The saturation field of the Kondo–Heisenberg model on the square lattice with flux π

Spin-½ electrons move on an infinite two-dimensional lattice with sites A and B in each cell. Each site i also has a localized spin ½, labelled i′. Each cell's bonds, with the far end's cell offset in brackets, are of two types:
  α: A–B, B–A(1,0), with t = 1
  β: A–A(0,1), with t = 1; B–B(0,1), with t = −1
Each site has four bonds.

  H = Σ_bonds [−t T_ij + J′ S_i′·S_j′] + Σ_sites J_K S_i·S_i′,

with T_ij = Σ_σ (c†_iσ c_jσ + h.c.) and S_i the spin at i. Here J′ = 1 and J_K = −4. There is n = 1 electron per site. A field adds −ω times the total Sᶻ. What is the least ω = ω_c at which the state with all spins up is a ground state?

Bounds are rounded outwards (lower ones down, upper ones up), and Lanczos's values of Δ up. Percentages come from the printed bounds.

A lower bound on ω_c. The polarized state cannot hop, and is an eigenstate of H with energy −0.5 per site. If one flipped spin changes H by Δ, a dilute gas of them wins for ω < −Δ. Apply S⁻_A + S⁻_A′ − S⁻_B − S⁻_B′, summed over the cells R with phase exp(ik·R) at k = (0, π). Lanczos's recursion from this state has the diagonal elements −2, 14/3, 1/3, 3.25, 477/332 and squared couplings 12, 32/9, 12, 5.1875. Two vectors give Δ = 4/3 − √(100/9 + 12) ≤ −3.4740, and further ones −3.6234, −3.7397 and −3.7745.
A larger basis has every configuration, up to translation, that H reaches in a few steps from a flip within one site. With 124 of them, the lowest Δ is about −3.378 at k = (0, 0), −3.806 at (0, π), −3.186 at (π/2, 0), −3.103 at (2π/3, 2π/3), −2.740 at (π, 0), −2.432 at (π, π/2) and −3.195 at (π, π). At k = (0, π) the proved bounds are:
steps | configurations | ω_c is at least
1 | 12 | 3.5231
2 | 28 | 3.6536
3 | 52 | 3.7412
4 | 84 | 3.7820
6 | 172 | 3.8180
9 | 364 | 3.8313
12 | 628 | 3.8338
The flip can also fall apart. A hole at k = (0, 0) changes H by at most −1.8284, and a distant down electron at k = (0, 0) by at most −1.8284, so ω_c ≥ 3.6568, which is no better.

An upper bound. Spread the terms of one cell of H − ωSᶻ over equivalent places in a cluster operator h, or in several (I, II, …). The whole is then a positive sum of symmetric copies of these, so if all spins up is lowest in each, it is an exact ground state. The table has the least ω for which this was proved, with each type of term's total shared equally and with the shares optimized. In equal sharing, each of several clusters counts once for every symmetric copy that it has per cell. All sites are equivalent. Symmetries may change signs of c, so within a type a hopping on a bond of opposite t counts with a minus sign. Sites are named by position, so B10 is site B of cell (1,0).
row | sites | bonds | equal weights | optimized | excess over 3.8338 | seconds
(a) | A00 B00; A00 A01 | 1α; 1β | 6.461 | 6.461 | 69% | <0.1
(b) | A00 B00 A01 | 1α 1β | 6.847 | 6.325 | 65% | 0.1
(c) | A00 B00 A01 B01 | 2α 2β | 4.510 | 4.510 | 18% | 0.3
(d) | A00 B00 B01 A10 | 2α 1β | 8.138 | 6.253 | 63% | 0.8

Row (a), with sites numbered from 1 as listed, has bonds α 12 in I and β 12 in II. At ω = 6.47, take
  h on I = −2 T_12 − 4(S_1·S_1′ + S_2·S_2′)/2 + 2 S_1′·S_2′ − 6.47(Sᶻ_1 + Sᶻ_2)/2 − 6.47(Sᶻ_1′ + Sᶻ_2′)/2.
  h on II = −2 T_12 − 4(S_1·S_1′ + S_2·S_2′)/2 + 2 S_1′·S_2′ − 6.47(Sᶻ_1 + Sᶻ_2)/2 − 6.47(Sᶻ_1′ + Sᶻ_2′)/2.
All spins up has −6.97 and −6.97. With Sᶻ lower by ½, 1, 3/2, … the lowest levels exceed that by about 0.12, 0.005, 1.75, 1.28, 4.98, 6.47, 9.82, 12.94 on I; 0.12, 0.005, 1.75, 1.28, 4.98, 6.47, 9.82, 12.94 on II. So ω_c ≤ 6.47. The table's 6.461 has a separate certificate, not shown, with less rounded coefficients.

Row (b) has bonds α 12, β 13. At ω = 6.33, take
  h = −2 T_12 − 2 T_13 − 5.398 S_1·S_1′ − 1.301 S_2·S_2′ − 1.301 S_3·S_3′ + 2 S_1′·S_2′ + 2 S_1′·S_3′ − 5.953 Sᶻ_1 − 3.354 Sᶻ_2 − 3.353 Sᶻ_3 − 7.14 Sᶻ_1′ − 2.76 Sᶻ_2′ − 2.76 Sᶻ_3′.
All spins up has −13.66. The levels exceed that by about 0.11, 0.004, 1.76, 1.45, 3.22, 3.56, 5.08, 6.46, 12.21, 15.71, 21.00, 25.32. So ω_c ≤ 6.33. The table's 6.325 has a separate certificate.

Row (c) has bonds α 12 34, β 13 24. At ω = 4.51, take
  h = −2(T_12 + T_34)/2 − T_13 + T_24 − 4(S_1·S_1′ + S_3·S_3′)/2 − 4(S_2·S_2′ + S_4·S_4′)/2 + 2(S_1′·S_2′ + S_3′·S_4′)/2 + S_1′·S_3′ + S_2′·S_4′ − 4.51(Sᶻ_1 + Sᶻ_3)/2 − 4.51(Sᶻ_2 + Sᶻ_4)/2 − 4.51(Sᶻ_1′ + Sᶻ_3′)/2 − 4.51(Sᶻ_2′ + Sᶻ_4′)/2.
All spins up has −10.02. The levels exceed that by about 0.21, 0.0002, 0.28, 0.12, 0.80, 0.61, 2.27, 1.92, 4.52, 5.12, 7.56, 9.14, 11.55, 13.53, 16.00, 18.04. So ω_c ≤ 4.51.

Result: 3.8338 ≤ ω_c ≤ 4.51. So no larger complex can lie more than 0.6762 per flip below the best of the trial states. The upper bound comes from row (c), as worked above.